Zero-point energy of ¹²C³⁵Cl from local energies

The ²Π state of ¹²C³⁵Cl, not rotating and with electron spin ignored, is modelled in cm⁻¹ on the whole line by

H = −5.453 d²/dx² + V, V = 34850y² − 2400y³ + 4900y⁴, y = 1 − e⁻ˣ < 1.

Here x = 1.7(r − 1.656) for a bond length r in Å, and the reduced mass 8.9341 u gives the kinetic coefficient K = 5.453. V was fitted to CCSD(T)/def2-TZVPP energies from 1.43 to 2.06 Å (rms error 8 cm⁻¹ about its unrounded minimum) and made to keep a single well outside that range; the rounded numbers define H.

Enclose the lowest eigenvalue E₀, and test the spectroscopic formulas for ¹²C³⁵Cl against it. All claims are about this model, not about experiment.

Bounds, including any figure marked "at least", are rounded outwards (lower ones down, upper ones up). Slacks and percentages come from the printed numbers.

Expanding, V = 34850(x² − 1.069x³ + 0.8272x⁴ + …). Perturbation theory then gives levels Y₀₀ + ωₑ(v + ½) − ωₑxₑ(v + ½)², with ωₑ = 2√(5.453·34850) = 871.86478, ωₑxₑ = 4.91473 and Dunham's constant Y₀₀ = 0.32880.

A Morse curve D(y − η)² has levels (2v + 1)√(KD)(1 − η) − K(v + ½)². With D = 34602 and η = 0.000164, V minus that curve is about −0.0009307 + 11.35y + 248y² − 2400y³ + 4900y⁴, which is at least −0.12 (lowest at y = −0.018). So

E₀ ≥ √(5.453·34602)·0.999836 − 5.453/4 − 0.12 ≥ 432.82.

For A = d/dx + W(y), H = K A†A + U with U = V − KW² + K(1 − y)dW/dy, so E₀ ≥ min U. A linear W repeats the Morse comparison. A term wy² in W would cancel the −2400y³ at w ≈ −2.75, and keeps U bounded below for |w| < √(4900/5.453) = 30.0. Take

W = −0.5343 + 80.03y − 2.74y²,
U ≈ 434.847 + 0.05485y − 61.46y² − 8.508y³ + 4859y⁴.

U has minima 434.652 at y = −0.079 and 434.653 at y = 0.080, so E₀ ≥ 434.65. That removes 83% of the Morse bound's slack. It is still 0.38 under the best upper bound below, 435.0277877. In an uncertified grid solution the discarded K⟨A†A⟩ accounts for 0.00089 cm⁻¹, and the rest is the mean of U above the bound.

From above, take φ = exp(−79.65x − 80.2e⁻ˣ). Integrating by parts, 160.4⟨yⁿ⁺¹⟩ = (1.1 − n)⟨yⁿ⟩ + n⟨yⁿ⁻¹⟩, so ⟨y⟩ = 0.006858, ⟨y²⟩ = 0.0062386894, ⟨y³⟩ = 5.0504×10⁻⁵ and ⟨y⁴⟩ = 0.00011609. The kinetic energy is 5.453·79.65/2, and

E₀ ≤ ⟨H⟩ ≈ 217.16573 + 217.41833 − 0.12121 + 0.56882, at most 435.0317.

The local energy Hφ/φ ≈ 435.681 + 43.73y − 223.9y² − 2400y³ + 4900y⁴ has variance σ² = 10.979. Also V ≥ 34700(y − 0.0005)² − 2, which puts E₁ above 1290. Temple's inequality, E₀ ≥ ⟨H⟩ − σ²/(E₁ − ⟨H⟩), then lowers ⟨H⟩ by 10.979/(1290 − 435.0317) ≈ 0.01284, to E₀ ≥ 435.0188.

Now multiply φ by a polynomial F(y). Any positive ψ gives Barta's bound E₀ ≥ min Hψ/ψ, which is the factorization with W = −ψ′/ψ; a linear program chooses F for it. Temple's bound uses the F of lowest energy (Ritz's). Each slack is the distance below 435.0277877, relative to the anharmonic shift |E₀ − ωₑ/2| = 0.905.

degree ≤ | Barta | slack | Temple | slack | Ritz (upper) | time
0 | 389.02 | 5080% | 435.0188 | 0.99% | 435.0317 | 200 ms
2 | 431.73 | 364% | 435.0188 | 0.99% | 435.0317 | 400 ms
4 | 434.72 | 34% | 435.0277777 | 0.0011% | 435.0277898 | 500 ms
6 | 435.0248 | 0.33% | 435.0277875 | 2.2×10⁻⁵% | 435.0277877 | 800 ms
8 | 435.02758 | 0.023% | 435.0277876 | 1.1×10⁻⁵% | 435.0277877 | 1.0 s

Barta's certificate for degree ≤ 4 is F = 1 − 0.0158y + 0.076y² + 0.967y³ + 0.43y⁴. Its local energy dips to 434.733 at y = −0.077 and 434.729 at y = 0.075, while φ has an rms width of 0.079 in y. Sturm's theorem shows that neither F nor (H − 434.72)(Fφ)/φ has a root with y ≤ 1.

Barta's bound passes Temple's for φ alone at degree 6. For ¹²C³⁵Cl the best enclosure is 435.0277876 ≤ E₀ ≤ 435.0277877 cm⁻¹. Hence ωₑ/2 = 435.932 is too high by at least 0.90, ωₑ/2 − ωₑxₑ/4 = 434.704 is too low by at least 0.32 and ωₑ/2 − ωₑxₑ/4 + Y₀₀ = 435.03251 is too high by at least 0.0047.

Gaps and ratios use the printed bounds unless stated. Intermediate decimals and uncertified values are each rounded from full precision. The final lower bound is the table's at degree 8, and the worked certificates are lower rungs.